The Neumann gap of a polyomino of 23 squares

· · A · B · ·
· C D · E · ·
F G H I J K L
· M N · · · ·
· O P Q R S ·
T U · V · · ·
· · · W · · ·

With ∂ψ/∂n = 0 on the boundary of these 23 unit squares, the continuum −∇² has λ₁ = 0. Bound λ₂. Where is its eigenfunction steepest?

Bounds are rounded outwards (lower ones down, upper ones up). Widths come from the printed bounds.

Let m be the mean of ψ on a square. Over adjacent pairs, Σ(m − m′)² ≤ ∫|∇ψ|², and the variance within the squares is at most ∫|∇ψ|²/π². Adding the variances between and within them gives 1/λ₂ ≤ 1/a + 1/π², where a is the gap of the squares' graph Laplacian.

Dropping CG, MN and OP leaves a tree. Join every pair of squares by its path. By Cauchy–Schwarz, 23/a is at most the largest total length of the paths through one link.

link | smaller side | sizes | each side's summed distances to it | total length
HN | NPQRSVW | 7, 16 | 17, 39 | 7×16 + 16×17 + 7×39 = 657
NP | PQRSVW | 6, 17 | 11, 55 | 6×17 + 17×11 + 6×55 = 619
GH | FGMOTU | 6, 17 | 11, 46 | 6×17 + 17×11 + 6×46 = 565
HI | BEIJKL | 6, 17 | 11, 46 | 6×17 + 17×11 + 6×46 = 565
PQ | QRSVW | 5, 18 | 6, 72 | 5×18 + 18×6 + 5×72 = 558
IJ | BEJKL | 5, 18 | 6, 63 | 5×18 + 18×6 + 5×63 = 513
GM | MOTU | 4, 19 | 6, 64 | 4×19 + 19×6 + 4×64 = 446
MO | OTU | 3, 20 | 3, 83 | 3×20 + 20×3 + 3×83 = 369
DH | ACD | 3, 20 | 2, 58 | 3×20 + 20×2 + 3×58 = 274
OU | TU | 2, 21 | 1, 103 | 2×21 + 21×1 + 2×103 = 269
QR | RS | 2, 21 | 1, 93 | 2×21 + 21×1 + 2×93 = 249
QV | VW | 2, 21 | 1, 93 | 2×21 + 21×1 + 2×93 = 249
EJ | BE | 2, 21 | 1, 84 | 2×21 + 21×1 + 2×84 = 231
JK | KL | 2, 21 | 1, 84 | 2×21 + 21×1 + 2×84 = 231
TU | T | 1, 22 | 0, 124 | 22 + 124 = 146
RS | S | 1, 22 | 0, 114 | 22 + 114 = 136
VW | W | 1, 22 | 0, 114 | 22 + 114 = 136
BE | B | 1, 22 | 0, 105 | 22 + 105 = 127
KL | L | 1, 22 | 0, 105 | 22 + 105 = 127
AD | A | 1, 22 | 0, 79 | 22 + 79 = 101
CD | C | 1, 22 | 0, 79 | 22 + 79 = 101
FG | F | 1, 22 | 0, 73 | 22 + 73 = 95

So a ≥ 23/657 and λ₂ ≥ 0.0348. The full Laplacian has the diagonal (1, 1, 2, 3, 2, 1, 4, 4, 2, 3, 2, 1, 3, 3, 3, 3, 3, 2, 1, 1, 2, 2, 1). With 0.0713 taken off it, the pivots are 0.929, 0.929, 1.93, 1.33, 0.852, 0.929, 2.13, 2.27, 1.49, 1.08, 1.01, −0.066, 2.63, 3.11, 2.52, 2.14, 2.46, 1.52, 0.272, 0.929, 0.336, 1.08, 0.00081. Only L's is negative, so a > 0.0713 and λ₂ ≥ 0.0707. From above, try a bilinear ψ with these corner values:

  ·   ·   2   2  19  19   ·   ·
  ·   1   2   2  18  18   ·   ·
 −1   0   1   4  13  17  20  21
 −1  −2  −1   2  11  17  20  21
  ·  −5  −5  −7 −13 −15 −16   ·
 −8  −7  −7 −11 −13 −15 −16   ·
 −8  −8  −7 −14 −14   ·   ·   ·
  ·   ·   · −15 −15   ·   ·   ·

Summed from A to W, ∫|∇ψ|² = (0 + 6 + 12 + 24 + 94 + 10 + 30 + 78 + 510 + 160 + 54 + 6 + 76 + 280 + 24 + 112 + 136 + 24 + 6 + 4 + 4 + 34 + 6)/6 = 845/3, ∫ψ² = (144 + 12324 + 42 + 192 + 9844 + 40 + 24 + 120 + 2280 + 7648 + 12348 + 15132 + 418 + 406 + 1308 + 2080 + 4420 + 7068 + 8652 + 2164 + 1894 + 6100 + 7572)/36 = 25555/9 and ∫ψ = −5/4. Without its mean, ψ gives λ₂ ≤ 0.0993. On triangles of diameter h, Crouzeix–Raviart elements with Liu's correction, and conforming linear ones, give these lower and upper bounds:

h | edges | lower | upper | width/upper | time
1 | 159 | 0.077 | 0.101 | 24% | 10 ms
1/2 | 594 | 0.0837 | 0.0928 | 9.8% | 30 ms
1/4 | 2292 | 0.0862 | 0.0899 | 4.1% | 50 ms
1/8 | 9000 | 0.0872 | 0.0888 | 1.8% | 0.3 s (also bounding λ₃ to λ₆)

As the last mesh also gives λ₃ ≥ 0.186, the level is simple. An accurate trial state spends these percentages of its kinetic energy in each square, uncertified:

 ·  · <1  · <1  ·  ·
 ·  1  1  ·  4  ·  ·
<1  2 10 28 11  3  1
 ·  4 14  ·  ·  ·  ·
 ·  2  8  7  2 <1  ·
<1 <1  ·  2  ·  ·  ·
 ·  ·  · <1  ·  ·  ·

I, J and N take 53% of it, on 13% of the area.